Handy–Bessis bounds for the asymmetric double well x⁸ − 0.1x³ − 10x²

A particle on the whole line has H = p² + V, with V = x⁸ − 0.1x³ − 10x² and ħ = 2m = 1. V has a local minimum of −10.3 at x ≈ 1.17; a local minimum of −10.0 at x ≈ −1.16; a local maximum of 0 at x = 0. Bound the lowest level, E₀.

Bounds, including derived ones, are rounded outwards (lower ones down, upper ones up). Widths come from the printed numbers.

The lowest state has no node, so μₜ = ∫xᵗψ dx are the moments of a positive measure. For a test function h, (H − E)h = R with
  R = −h″ + (x⁸ − 0.1x³ − 10x² − E)h.
At E = E₀, ∫Rψ dx = 0. Taking h = xᵗ gives
  μₜ₊₈ − 0.1μₜ₊₃ − 10μₜ₊₂ − Eμₜ − t(t − 1)μₜ₋₂ = 0
With μ₀ = 1, in terms of E, μ₁, μ₂, μ₃, μ₄, μ₅ and μ₆,
  μ₈ = E + 10μ₂ + 0.1μ₃
  μ₉ = Eμ₁ + 10μ₃ + 0.1μ₄
  μ₁₀ = 2 + Eμ₂ + 10μ₄ + 0.1μ₅
  μ₁₁ = 6μ₁ + Eμ₃ + 10μ₅ + 0.1μ₆

Their Hankel matrix must be positive. For instance,
  μ₆μ₈ − μ₇² = Eμ₆ + 10μ₂μ₆ + 0.1μ₃μ₆ − μ₇² ≥ 0
  μ₈μ₁₀ − μ₉² = 2E + 20μ₂ + E²μ₂ + 0.2μ₃ + 10Eμ₄ + 0.1Eμ₅ − E²μ₁² − 20Eμ₁μ₃ − 0.2Eμ₁μ₄ + 10Eμ₂² + 0.1Eμ₂μ₃ + 100μ₂μ₄ + μ₂μ₅ − 100μ₃² − μ₃μ₄ + 0.01μ₃μ₅ − 0.01μ₄² ≥ 0
Where that fails, some h has R > 0, which the integral above forbids at E₀. At E = −7,
  h = x⁶ − 7x⁴ + 12x² + 4
  h″ = 30x⁴ − 84x² + 24
  R = x¹⁴ − 7x¹² + 12x¹⁰ − 0.1x⁹ − 6x⁸ + 0.7x⁷ + 77x⁶ − 1.2x⁵ − 199x⁴ − 0.4x³ + 128x² + 4
R is positive, with minimum 1.6 at x ≈ 1.15. As h > 0 too, the local energy E + R/h exceeds E, and E₀ > −7 (Barta).
At E = −1,
  h = x⁸ − 10x⁶ + 32x⁴ − 20x² − 30
  h″ = 56x⁶ − 300x⁴ + 384x² − 40
  R = x¹⁶ − 10x¹⁴ + 32x¹² − 0.1x¹¹ − 30x¹⁰ + x⁹ + 71x⁸ − 3.2x⁷ − 386x⁶ + 2x⁵ + 532x⁴ + 3x³ − 104x² + 10
R is positive, with minimum 4.4 at x ≈ −0.336. Here h changes sign at x ≈ ±1.52. Kept only where h < 0, so that hR < 0, the test function is a trial state of energy below E, so E₀ < −1.
The table has the best bounds found as more moments are used, each with an exactly checked h. Diagonalization guides the search for E. The interval's width is relative to the first excitation energy, E₁ − E₀ ≈ 0.608.

moments up to | matrix size | E₀ | width | seconds
x⁸ | 5 | ≥ −10.39 | — | 0.02
x¹⁰ | 6 | ≥ −10.39 | — | 0.03
x¹² | 7 | ≥ −9.87 | — | 0.03
x¹⁴ | 8 | [−5.82, 1.08] | 11 | 0.06
x¹⁶ | 9 | [−5.48, −1.83] | 6.0 | 0.06
x²⁰ | 11 | [−4.38, −3.46] | 1.5 | 0.09
x²⁴ | 13 | [−4.04, −3.85] | 0.31 | 0.1
x²⁸ | 15 | [−3.926, −3.880] | 0.076 | 0.2
x³² | 17 | [−3.925, −3.9154] | 0.016 | 0.2
x⁴⁰ | 21 | [−3.91723, −3.91696] | 4.4×10⁻⁴ | 0.4

Any positive factor may multiply both the measure and the test function, which changes the recursion. With moments up to x²⁴, and factors scaled to the diagonalized state's size:

factor | E₀ | width
exp(−0.1x²) | [−4.01, −3.83] | 0.30
exp(−0.3x²) | [−3.99, −3.79] | 0.33
exp(−0.7x²) | [−3.949, −3.78] | 0.28
exp(−0.05x⁴) | [−3.966, −3.85] | 0.19
exp(−0.1x⁴) | [−3.939, −3.86] | 0.13
exp(−0.3x⁴) | [−3.923, −3.9157] | 0.012

With the factor exp(−0.3x⁴),
  R = −h″ + 2.4x³h′ + (x⁸ − 1.44x⁶ − 0.1x³ − 6.4x² − E)h
  μₜ₊₈ − 1.44μₜ₊₆ − 0.1μₜ₊₃ + 0.8(3t − 8)μₜ₊₂ − Eμₜ − t(t − 1)μₜ₋₂ = 0
At E = −4.4,
  h = x⁸ − 9x⁶ + 13x⁴ + 40x² + 22
  h′ = 8x⁷ − 54x⁵ + 52x³ + 80x
  h″ = 56x⁶ − 270x⁴ + 156x² + 80
  R = x¹⁶ − 10.44x¹⁴ + 25.96x¹² − 0.1x¹¹ + 34.08x¹⁰ + 0.9x⁹ − 103.2x⁸ − 1.3x⁷ − 85.68x⁶ − 4x⁵ + 263.2x⁴ − 2.2x³ − 120.8x² + 16.8
R is positive, with minimum 0.62 at x ≈ 0.545. Also h > 0, so E₀ > −4.4.
At E = −3.7,
  h = x⁶ + 0.3x⁵ − x⁴ − 0.9x³ − 6.8x² − x − 3.63
  h′ = 6x⁵ + 1.5x⁴ − 4x³ − 2.7x² − 13.6x − 1
  h″ = 30x⁴ + 6x³ − 12x² − 5.4x − 13.6
  R = x¹⁴ + 0.3x¹³ − 2.44x¹² − 1.332x¹¹ − 5.36x¹⁰ + 0.196x⁹ + 14.132x⁸ + 3.22x⁷ + 5.8172x⁶ + 1.07x⁵ − 22.72x⁴ − 4.967x³ + 10.072x² + 1.7x + 0.169
R is positive, with minimum 0.060 at x ≈ 0.878. Here h changes sign at x ≈ −1.81 and 1.85, so E₀ < −3.7.

moments up to | E₀ with this factor | width | seconds
x⁸ | ≥ −9.87 | — | 0.03
x¹⁰ | [−5.15, 0.49] | 9.3 | 0.04
x¹² | [−5.11, −2.65] | 4.0 | 0.04
x¹⁴ | [−5.06, −3.72] | 2.2 | 0.04
x¹⁶ | [−4.28, −3.75] | 0.87 | 0.05
x²⁰ | [−3.935, −3.86] | 0.12 | 0.09
x²⁴ | [−3.923, −3.9157] | 0.012 | 0.2
x²⁸ | [−3.91717, −3.9163] | 0.0014 | 0.2
x³² | [−3.91713, −3.917043] | 1.4×10⁻⁴ | 0.3
x⁴⁰ | [−3.9170532, −3.91705246] | 1.2×10⁻⁶ | 0.5

Let E* be the lowest level for V = x⁸ − 0.1x³ − 5x². With test functions exp(−0.3x⁴) h,
  R = −h″ + 2.4x³h′ + (x⁸ − 1.44x⁶ − 0.1x³ − 1.4x² − E)h
  μₜ₊₈ − 1.44μₜ₊₆ − 0.1μₜ₊₃ + 0.2(12t − 7)μₜ₊₂ − Eμₜ − t(t − 1)μₜ₋₂ = 0
  μ₈ = E + 1.4μ₂ + 0.1μ₃ + 1.44μ₆
  μ₉ = Eμ₁ − μ₃ + 0.1μ₄ + 1.44μ₇
  μ₁₀ = (2500 + 1800E + 2520μ₂ + 1250Eμ₂ + 180μ₃ − 4250μ₄ + 125μ₅ + 2592μ₆)/1250
At E = −1.3,
  h = x² + 2
  h′ = 2x
  h″ = 2
  R = x¹⁰ + 0.56x⁸ − 2.88x⁶ − 0.1x⁵ + 3.4x⁴ − 0.2x³ − 1.5x² + 0.6
R is positive, with minimum 0.32 at x ≈ 0.695. Also h > 0, so E* > −1.3.
At E = −0.52,
  h = x⁶ + 2x⁴ + 0.1x³ − 8x² − 1.7x − 30.5
  h′ = 6x⁵ + 8x³ + 0.3x² − 16x − 1.7
  h″ = 30x⁴ + 24x² + 0.6x − 16
  R = x¹⁴ + 0.56x¹² + 0.1x¹¹ − 10.88x¹⁰ − 1.944x⁹ − 5.98x⁸ + 2.248x⁷ + 60.83x⁶ + 1.38x⁵ − 55.99x⁴ + 1.402x³ + 14.54x² − 1.484x + 0.14
R is positive, with minimum 0.10 at x ≈ 0.0517. Here h changes sign at x ≈ −1.79 and 1.83, so E* < −0.52.
Moments up to x⁴⁰ put E* in [−0.59824253, −0.598242420], and E* − E₀ in [3.31880993, 3.31881078].